Proving the ground-state spin of a ligand-bridged pair of spin-3/2 ions, with an extra electron as the crystal field varies

The cluster has seven orbitals and nine electrons, with model parameters in eV:
- ions A and B: orbitals d₁, d₂ and d₃ at ε = −15; U = 8, J = 1
- ligand L: orbital p at ε = −4; U = 4
Each atom has Σ εᵢnᵢ + U Σ nᵢ↑nᵢ↓, plus Kanamori's (U − 5J/2)nᵢnⱼ − 2J Sᵢ·Sⱼ + J(c†ᵢ↑c†ᵢ↓cⱼ↓cⱼ↑ + h.c.) for each pair of its orbitals. The hopping −t Σσ (c†ᵢσ cⱼσ + h.c.) has t = 1.2 for A(d₁)–L(p) and B(d₁)–L(p).

Let H(λ) be this Hamiltonian with λ eV added to the levels of A(d₃) and B(d₃). E(S) is the finite model's lowest energy with nine electrons and total spin S. Which spin is lowest at each point of 1.5 ≤ λ ≤ 5?

Lower bounds are rounded down, intervals where the spin is proved are rounded inwards, and those that contain a crossing outwards. Percentages come from the printed intervals.

Values on a grid prove nothing in between, but each E is a minimum of functions linear in λ, and so is concave. It therefore lies above the chord through any two lower bounds, between their points, and below the straight line ⟨H(λ)⟩ of any one trial state, whose slope is that state's occupation of the raised orbitals. The lower bounds below come from verified Cholesky factorizations (the numbers of multiplets are 490 for S = 1/2, 224 for S = 3/2 and 21 for S = 5/2; 0.4 s in all), and the lines from the lowest state at each point, rounded upwards.

λ | E(1/2) ≥ | line above E(1/2) | E(3/2) ≥ | line above E(3/2) | E(5/2) ≥ | line above E(5/2)
1.5 | −56.4432 | −59.4431 + 2.0001λ | −56.4518 | −59.4517 + 2.0001λ | −56.5216 | −59.5215 + 2.0001λ
2.5 | −54.4432 | −59.4431 + 2.0001λ | −54.4518 | −59.4517 + 2.0001λ | −54.5216 | −59.5215 + 2.0001λ
2.8 | −53.8432 | −59.4431 + 2.0001λ | −53.8518 | −59.4517 + 2.0001λ | −53.9216 | −59.5215 + 2.0001λ
2.9 | −53.6432 | −59.4431 + 2.0001λ | −53.7172 | −56.8425 + 1.0778λ | −53.7216 | −59.5215 + 2.0001λ
3 | −53.4432 | −59.4431 + 2.0001λ | −53.6096 | −56.8306 + 1.0738λ | −53.5216 | −59.5215 + 2.0001λ
3.5 | −53.0142 | −53.3526 + 0.0968λ | −53.0771 | −56.7782 + 1.0576λ | −52.5216 | −59.5215 + 2.0001λ
5 | −52.9081 | −53.1666 + 0.0518λ | −51.5134 | −56.6698 + 1.0313λ | −49.5216 | −59.5215 + 2.0001λ

The lines above E(3/2) from λ = 3 and 3.5 meet at λ ≈ 3.2346, at a height of −53.3573. The nearest rival chord, under E(1/2), is at −53.2419 there and clears both ends too, so S = 3/2 on that whole interval. Between λ = 2.9 and 3, the chord under E(3/2) minus the line −59.5215 + 2.0001λ above E(5/2) goes from 0.00401 to −0.0884, which gives S = 5/2 from 2.9 up to 2.9043. Between λ = 3.5 and 5, the chord under E(1/2) minus the line −56.7782 + 1.0576λ above E(3/2) goes from 0.0624 to −1.4179, which gives S = 3/2 from 3.5 up to 3.5632. Between λ = 5 and 3.5, the chord under E(3/2) minus the line −53.1666 + 0.0518λ above E(1/2) goes from 1.3942 to −0.0918, which gives S = 1/2 from 5 down to 3.593. The points were chosen one at a time, each near the middle of a long stretch that was still open. Using every interval's chords and the lines from its two ends, they decide this much:

point added | proved | share of the range left open
1.5 and 5 | S = 5/2 on (1.5, 1.57); S = 1/2 on (3.98, 5) | 69%
3 | S = 5/2 on (1.5, 2.16); S = 3/2 on (2.91, 3.2); S = 1/2 on (3.61, 5) | 33%
2.5 | S = 5/2 on (1.5, 2.71); S = 3/2 on (2.91, 3.2); S = 1/2 on (3.61, 5) | 17%
3.5 | S = 5/2 on (1.5, 2.71); S = 3/2 on (2.91, 3.56); S = 1/2 on (3.57, 5) | 6.0%
2.8 | S = 5/2 on (1.5, 2.887); S = 3/2 on (2.906, 3.563); S = 1/2 on (3.567, 5) | 0.66%
2.9 | S = 5/2 on (1.5, 2.9043); S = 3/2 on (2.9052, 3.5632); S = 1/2 on (3.567, 5) | 0.13%

The sextet and the quartet cross somewhere in 2.9043 ≤ λ ≤ 2.9052. At λ = 2.9 their lines' slopes are 2.0001 and 1.0778, so raising λ favours the quartet. The quartet and the doublet cross somewhere in 3.5632 ≤ λ ≤ 3.5670. At λ = 3.5 their lines' slopes are 1.0576 and 0.0968, so raising λ favours the doublet.